Bounds on ground-state correlations in the extended Hubbard model on the frustrated diamond chain at n = 1/3

Spin-½ electrons move on an infinite one-dimensional lattice with sites A, B and C in each cell. Each cell's bonds, with the far end's cell offset in brackets, are of two types:
  α (sides): A–B, A–C, B–A(1), C–A(1), with t = 1, V = 1
  β (short diagonals): B–C, with t = 0.8, V = 0.8
Coordination numbers are 4 for A, and 3 for B and C.

  H = Σ_bonds [−t T_ij + V n_i n_j] + Σ_sites U d_i,

with T_ij = Σ_σ (c†_iσ c_jσ + h.c.), n_i = n_i↑ + n_i↓ and d_i = n_i↑ n_i↓. Here U = 6. There are n = 1/3 electrons per site, or 1 per cell, and e is the ground-state energy per site. What can be proved about ⟨d(B0)⟩ and ⟨n(A0)⟩ and about other local means, in any ground state averaged over the translations and point symmetries of H? Sites are named by position, so B1 is site B of cell 1.

Bounds and proved ranges are rounded outwards (lower ends down, upper ends up). Percentages and ratios come from the printed numbers.

Averaging also over spin rotations changes none of the means bounded here. The state's expectation values (moments) have the given density, and obey four more kinds of constraint. Minimizing and maximizing a mean over all symmetric moments that do so is a semidefinite program, whose dual certifies the range.

Positivity: ⟨O†O⟩ ≥ 0 for every O on one bond, and for all linear combinations of the following. Operators are taken from windows: those of radius 0 to 3, counted in bonds, around the site A0 hold 1, 5, 7 and 11 sites. The largest supplies c_i; b_i. That of radius 1 supplies S_i; {n_i, n_i²}; c_i c_i; c†_i c_j; c_i c_j; ñ_i c_j; S_i c_j; c†_i c_j c_j; S_i S_j; S_i c_l; ñ_i c_l. Here a pair i, j is a bond; l is two bonds from i; ñ_i = n_i − 1; b_iσ = (2n_i,−σ − 1)c_iσ; S is the spin. Adjoints and all spin components are included. Positivity is also imposed for all O on the sites A0 B0 C0 A1. These involve 641 moments and give e ≥ −0.8374.

Energy: a ground state lies below every trial state. Uncorrelated sites, filled at random so as to minimize just the on-site terms, have energy 8/45. A Hartree–Fock state in a doubled cell (local spins up to 0.14, hardly any net spin) gives e ≤ −0.7434. Matrix-product states of bond dimension 16, 40 and 100 give e ≤ −0.7907, −0.7932 and −0.7936. So the moments' energy is held below −0.7936.

Stationarity: ⟨[H, O]⟩ = 0 for every number-conserving O. A search among O of low degree gave ten independent equations with no new moments, raising the bound to −0.8361. Examples follow. We write P_ij = c†_i↑ c†_i↓ c_j↓ c_j↑ + h.c., X_ij = Σ_σ (c†_iσ c_jσ + h.c.) n_i,−σ, Y_ij = Σ_σ (c†_iσ c_jσ + h.c.)(n_i,−σ − n_j,−σ)², S_ij = ½ c†_i σ c_j + h.c. (σ being the Pauli matrices) and R_kij = c†_k↑ c†_k↓ (c_i↓ c_j↑ + c_j↓ c_i↑) + h.c.
O = Σ_σ c†_iσ c_jσ − h.c., with i = B1, j = A1, gives after merging equivalent terms
  −2⟨n(A1)⟩ + 2⟨n(B1)⟩ − 0.8⟨T(A1,B1)⟩ − 5⟨X(A1,B1)⟩ + 5⟨X(B1,A1)⟩ + ⟨T(B1,C1)⟩ − ⟨T(A1,A2)⟩ + ⟨T(B0,B1)⟩ + ⟨T(C0,B1)⟩ − 0.2⟨n(B1) T(A1,C1)⟩ + ⟨n(A1) T(B1,A2)⟩ − ⟨n(B0) T(A1,B1)⟩ − ⟨n(C0) T(A1,B1)⟩ = 0.
From the best trial state's unrounded means these terms are about −0.75288, 0.62356, −0.46568, −0.34470, 0.22320, 0.60960, −0.42922, 0.33300, 0.33300, −0.01574, 0.16087, −0.13759 and −0.13759, with sum −0.00017. Without stationarity, the moments found at the lowest and highest ⟨d(B0)⟩ make it −0.33 and 0.45.
O = Σ_σ n_i,−σ c†_iσ c_jσ − h.c., with i = C0, j = B0, gives after merging equivalent terms
  3.2⟨d(B0)⟩ + 2⟨X(B0,A0)⟩ − 0.8⟨n(B0) n(C0)⟩ + 3.2⟨S(B0)·S(C0)⟩ + 1.6⟨P(B0,C0)⟩ + 2.6⟨Y(B0,C0)⟩ − ⟨n(B0) T(A0,C0)⟩ + 4⟨S(B0)·S(A0,C0)⟩ + 2⟨R(B0,A0,C0)⟩ = 0.
From the best trial state's unrounded means these terms are about 0.02, 0.09, −0.03, −0.09, 0.02, 0.22, −0.08, −0.24 and 0.09, which cancel to two decimals. Without stationarity, the moments found at the lowest and highest ⟨d(B0)⟩ make it −0.29 and 0.45.

Stability: the state is a ground state of H − μN for some chemical potential μ, so ⟨O†[H − μN, O]⟩ ≥ 0. This is imposed for linear combinations of one-site operators from the window of radius 1. Since μ is unknown, they have to conserve N. For Hermitian O it is the sum rule ⟨[O, [H, O]]⟩ ≥ 0:
  O = d(B0) gives 2⟨X(B0,A0)⟩ + 0.8⟨X(B0,C0)⟩ ≥ 0;
  O = n(B0) gives 2⟨T(A0,B0)⟩ + 0.8⟨T(B0,C0)⟩ ≥ 0.

The table has the proved ranges as constraints are added, and then as some are weakened again.
constraints | ⟨d(B0)⟩ | ⟨n(A0)⟩ | seconds
single bonds and energy | 0.0000 to 0.0448 | 0.094 to 0.809 | 0.1
positivity and energy | 0.0000 to 0.0213 | 0.231 to 0.561 | 7
+ stationarity | 0.0013 to 0.0118 | 0.316 to 0.461 | 8
+ stability | 0.0013 to 0.0118 | 0.316 to 0.461 | 8
all four, with the mean-field ceiling −0.7434 | 0.0002 to 0.0189 | 0.274 to 0.512 | 8
no energy ceiling | 0.0000 to 0.2179 | 0.000 to 0.917 | 7
no energy ceiling and no stability | 0.0000 to 0.2300 | 0.000 to 0.972 | 5
For ⟨d(B0)⟩, stationarity narrows the range by 51%. With no ceiling it is 21 times as wide, and there stability cuts 5.3% of the range. For ⟨n(A0)⟩, stationarity narrows the range by 56%. With no ceiling it is 6.3 times as wide, and there stability cuts 5.7% of the range.

With all constraints, the proved ranges are these, beside uncertified values.
mean | bonds apart | proved range | best trial state | mean field
⟨n(A0)⟩ | 0 | 0.316 to 0.461 | 0.376 | 0.326
⟨n(B0)⟩ | 0 | 0.269 to 0.342 | 0.312 | 0.337
⟨d(B0)⟩ | 0 | 0.0013 to 0.0118 | 0.0059 | 0.0099
⟨d(A0)⟩ | 0 | 0.003 to 0.026 | 0.013 | 0.027
⟨T(B0,C0)⟩ | 1 | 0.513 to 0.679 | 0.610 | 0.674
⟨T(A0,B0)⟩ | 1 | 0.526 to 0.621 | 0.582 | 0.554
⟨T(B0,C1)⟩ | 2 | 0.182 to 0.448 | 0.333 | 0.272
⟨S(A0)·S(B0)⟩ | 1 | −0.052 to −0.004 | −0.034 | −0.025
⟨S(B0)·S(C0)⟩ | 1 | −0.051 to −0.001 | −0.028 | −0.015
⟨S(B0)·S(B1)⟩ | 2 | −0.106 to 0.014 | −0.027 | −0.025
⟨n(B0) n(C0)⟩ | 1 | 0.006 to 0.068 | 0.037 | 0.020
⟨n(A0) n(B0)⟩ | 1 | 0.037 to 0.080 | 0.064 | 0.058
⟨n(B0) n(B1)⟩ | 2 | 0.022 to 0.167 | 0.089 | 0.104
⟨P(A0,B0)⟩ | 1 | −0.002 to 0.027 | 0.014 | 0.025
⟨P(B0,C0)⟩ | 1 | −0.006 to 0.023 | 0.012 | 0.020

The sign of the spin correlation is antiferromagnetic for ⟨S(A0)·S(B0)⟩ and ⟨S(B0)·S(C0)⟩, and left open for ⟨S(B0)·S(B1)⟩. The ranges exclude the mean-field value of ⟨d(A0)⟩. The energy itself is known to 4.4% of the 0.9714 gained over the uncorrelated sites: −0.8361 ≤ e ≤ −0.7936.